Be³⁺ in a spherical cavity with a Robin wall: Temple and Lehmann bounds

In atomic units, H = −½∇² − 4/r acts in the 3D continuum region r < 0.25, with ∂ψ/∂r = −½ψ at r = 0.25. Enclose E, the lowest level with ℓ = 0. Levels are counted within that sector.

Bounds, including intermediate ones, are rounded outwards (lower ones down, upper ones up). Gaps and percentages come from the printed numbers.

If E < ρ ≤ E₂, the second level, then (H − E)(H − ρ) ≥ 0. That gives Temple's E ≥ ⟨H⟩ − variance/(ρ − ⟨H⟩) whenever ⟨H⟩ < ρ. A polynomial with one node whose local energy Hψ/ψ is proved to exceed 116 shows that E₂ does too. Take ρ = 116.

Put r = 0.25x and write the radial function as f(x). On 0 < x < 1,
  Hf = [−8x f″ − 16f′ − 16f]/x.
The measure is x² dx, and f needs f′(1) = −(1/8)f(1). The first three basis functions are
  f₁ = 9 − x,  Hf₁ = −128/x + 16
  f₂ = 17x − 9x²,  Hf₂ = −272/x + 160 + 144x
  f₃ = 25x² − 17x³,  Hf₃ = −1200 + 1232x + 272x²
i, j | ⟨fᵢ, fⱼ⟩ | ⟨fᵢ, Hfⱼ⟩ | ⟨Hfᵢ, Hfⱼ⟩
1, 1 | 227/10 | −1468/3 | 43264/3
1, 2 | 403/20 | −5972/15 | 53056/3
2, 2 | 643/35 | −3956/15 | 428288/15
1, 3 | 373/21 | −4952/15 | 223936/15
2, 3 | 2777/168 | −18716/105 | 386944/15
3, 3 | 3817/252 | −1370/21 | 3787904/105

Alone, f₁ has ⟨H⟩ = −14680/681 ≈ −21.56 and variance 170.6. Subtracting 170.6/137.6 ≈ 1.24 gives E ≥ −22.80.
The 2×2 secular equation 3425ε² − 332352ε − 9164288 = 0 has roots −22.402 and 119.44 (rounded up), so E ≤ −22.402. Lehmann's vector, which maximizes the Temple bound, is near
  f = 11f₁ − 5f₂ = 99 − 96x + 45x²,
  Hf = −48/x − 624 − 720x,
with ⟨H⟩ = −32095/1443 ≈ −22.242 and variance 24.16. Subtracting 24.16/138.2 ≈ 0.175 gives E ≥ −22.417.
The 3×3 secular equation ε³ − 558.799ε² + 41409.6ε + 1.21993e6 ≈ 0 has roots −22.410, 117.36 and 463.86 (rounded up), so E ≤ −22.410. Lehmann's vector is near
  f = 41f₁ − 19f₂ + 2f₃ = 369 − 364x + 221x² − 34x³,
  Hf = −80/x − 4784 − 272x + 544x²,
with ⟨H⟩ ≈ −22.38542 and variance 3.587. Subtracting 3.587/138.4 ≈ 0.02592 gives E ≥ −22.4114.

More polynomials close the gap, which is given relative to Δ = E₂ − E ≈ 139:
functions | Ritz upper | Temple with Ritz's vector | Lehmann lower | gap/Δ | seconds
1 | −21.5 | −22.8 | −22.8 | 0.0094 | 0.002
2 | −22.402 | −22.459 | −22.416 | 1.0e-4 | 0.002
3 | −22.41071 | −22.41399 | −22.41127 | 4.0e-6 | 0.003
4 | −22.410965 | −22.410999 | −22.410984 | 1.4e-7 | 0.003
6 | −22.4109670026 | −22.4109670048 | −22.4109670038 | 8.6e-12 | 0.006

At ρ = 116, raising the lower bound from −22.41127 to −22.4109670038 closes 54% of the 3-function gap.

Local-energy bounds on the same level with ∂ψ/∂r = −σψ at r = 0.25:
σ | lower | upper
0 | −24.99 | −24.98
4 | −8.01 | −7.99
40 | 27.05 | 27.06
∞ (ψ = 0) | 37.98 | 37.99
The level crosses zero between σ = 4 and 40.